A particle in a floor plan of 16 rectangles

· · A · B ·
C D E F G H
I J K L M ·
· N · O P ·

The columns are 3, 2, 4, 2, 3 and 2 wide, and the rows, from the top, 3, 2, 3 and 3 high. Bound the lowest eigenvalue λ of the continuum −∇² in the lettered region, with ψ = 0 on its walls. Then bound the probabilities of some well-occupied rectangles.

Bounds, including those on probabilities, are rounded outwards (lower ones down, upper ones up). Gaps and the probabilities' ranges come from the printed bounds.

Enlarging the region lowers λ, so the enclosing 16×11 box gives λ ≥ π²(1/256 + 1/121) ≥ 0.1201. Rounding it into a disc of the same area 116 also lowers it (Faber–Krahn), so λ ≥ 2.4048²π/116 ≥ 0.1566. Along a wall-to-wall chord of length ℓ, the kinetic energy is at least π²/ℓ² per unit probability. Summed over the axis-parallel chords through a point, 1/ℓ² is 1/256 + 1/121 = 377/30976 in G; 1/196 + 1/121 = 317/23716 in M; 1/256 + 1/64 = 5/256 in D, E and F; 1/196 + 1/64 = 65/3136 in J, K and L; 1/256 + 1/25 = 281/6400 in C; 1/196 + 1/25 = 221/4900 in I; and no less in A, B, H, N, O and P. So λ ≥ 377π²/30976 ≥ 0.1201.

The inscribed 14×5 rectangle CDEFGIJKLM gives λ ≤ 221π²/4900 ≤ 0.4452. A better trial state mixes the normalized ground states of three rectangles, each extended by zero: u₁ on CDEFGIJKLM (14×5, level 0.4452), u₂ on FGLMOP (5×8, level 0.5490) and u₃ on AEK (4×8, level 0.7711). Where they overlap, (∫uᵢuⱼ, ∫∇uᵢ·∇uⱼ) is (0.299, 0.0614) for u₁u₂; (0.509, 0.105) for u₁u₃. These are rounded to the safe side, and ψ = 10u₁ + 4u₂ + 3u₃ has ∫ψ² ≥ 179.46 and ∫|∇ψ|² ≤ 71.4559, so λ ≤ 0.3982.

Hersch's method gives each shared edge its own number p, and adds p∫ψ² over that edge to the energy on one side and −p∫ψ² on the other, which changes nothing in total. Each rectangle then separates into intervals with these Robin coefficients at their ends (∞ at walls), and λ is at least the lowest rectangle's level. The table gives each interval's two coefficients and its ground state, with rounded constants and coordinates measured within the rectangle, and adds up the exact levels, each rounded down.

rectangle | x ends: ground state | y ends: ground state | level ≥
A | (∞, ∞): sin(πx/4) | (−0.6, ∞): sinh(0.560(3−y)) | 0.616 − 0.314 = 0.302
B | (∞, ∞): sin(πx/3) | (−0.89, ∞): sinh(0.881(3−y)) | 1.096 − 0.777 = 0.319
C | (∞, −0.35): sinh(0.130x) | (−0.26, ∞): sin(0.572(2−y)) | −0.017 + 0.327 = 0.310
D | (0.35, −0.46): cosh(0.482x + 0.92) | (−0.07, ∞): sin(0.738(2−y)) | −0.233 + 0.544 = 0.311
E | (0.46, 0.25): cos(0.371x − 0.89) | (−0.06, 0.6): cos(0.412y + 0.14) | 0.137 + 0.169 = 0.306
F | (−0.25, 0.05): cosh(0.359(2−x) + 0.14) | (−0.17, ∞): sin(0.659(2−y)) | −0.130 + 0.434 = 0.304
G | (−0.05, 1.47): sin(0.394(3−x) + 0.26) | (−0.16, 0.89): sin(0.384(2−y) + 0.41) | 0.155 + 0.147 = 0.302
H | (−1.47, ∞): sinh(1.46(2−x)) | (∞, ∞): sin(πy/2) | −2.137 + 2.467 = 0.330
I | (∞, −0.44): sinh(0.337x) | (∞, 0.26): sin(0.650y) | −0.114 + 0.422 = 0.308
J | (0.44, −0.12): cos(0.297x − 0.98) | (1.47, 0.07): sin(0.470y + 0.31) | 0.087 + 0.220 = 0.307
K | (0.12, −0.1): sinh(0.0826x + 0.84) | (∞, 0.06): sin(0.559y) | −0.007 + 0.312 = 0.305
L | (0.1, 0.13): cos(0.332x − 0.29) | (0.62, 0.17): cos(0.440y − 0.95) | 0.110 + 0.194 = 0.304
M | (−0.13, ∞): sin(0.425(3−x)) | (0.28, 0.16): cos(0.360y − 0.66) | 0.180 + 0.129 = 0.309
N | (∞, ∞): sin(πx/2) | (∞, −1.47): sinh(1.47y) | 2.467 − 2.160 = 0.307
O | (∞, 0.03): sin(0.804x) | (∞, −0.62): sinh(0.584y) | 0.646 − 0.341 = 0.305
P | (−0.03, ∞): sin(0.504(3−x)) | (∞, −0.28): sin(0.227y) | 0.253 + 0.051 = 0.304

Hence λ ≥ 0.302, set by A and G. Subdividing tightens this. Each row below uses the optimal p on its grid for the lower bound, and Rayleigh–Ritz with piecewise biquadratic functions for the upper one. Graded parts grow as 1:3:5:… from both ends.

parts per side | numbers p | functions | lower | upper | gap/upper | time
1 | 20 | 41 | 0.306 | 0.344 | 11% | 6 ms
2 equal | 104 | 209 | 0.316 | 0.340 | 7.1% | 20 ms
4 equal | 464 | 929 | 0.326 | 0.338 | 3.6% | 50 ms
8 equal | 1952 | 3905 | 0.3317 | 0.3365 | 1.4% | 0.2 s
8 graded | 1952 | 3905 | 0.3337 | 0.3361 | 0.71% | 0.2 s
16 graded | 8000 | 16001 | 0.33531 | 0.33599 | 0.20% | 0.9 s

The certificate's 0.302 closes 81% of the gap between Faber–Krahn's 0.1566 and the upper bound 0.33599.

Add a potential ±v where the ground state has probability P. As a trial state it gives λ(±v) ≤ λ ± vP, so with λ ≤ 0.33599, Hersch's lower bounds on λ(+v) and λ(−v) confine P.

place | v | λ(+v) ≥ | λ(−v) ≥ | proved range of P | best trial state
K | 0.05 | 0.34697 | 0.32140 | 21.9% to 29.2% | 25.6%
E | 0.05 | 0.34417 | 0.32434 | 16.3% to 23.3% | 19.8%
L | 0.05 | 0.34314 | 0.32550 | 14.3% to 21.0% | 17.6%
M | 0.1 | 0.34395 | 0.32149 | 7.9% to 14.5% | 11.0%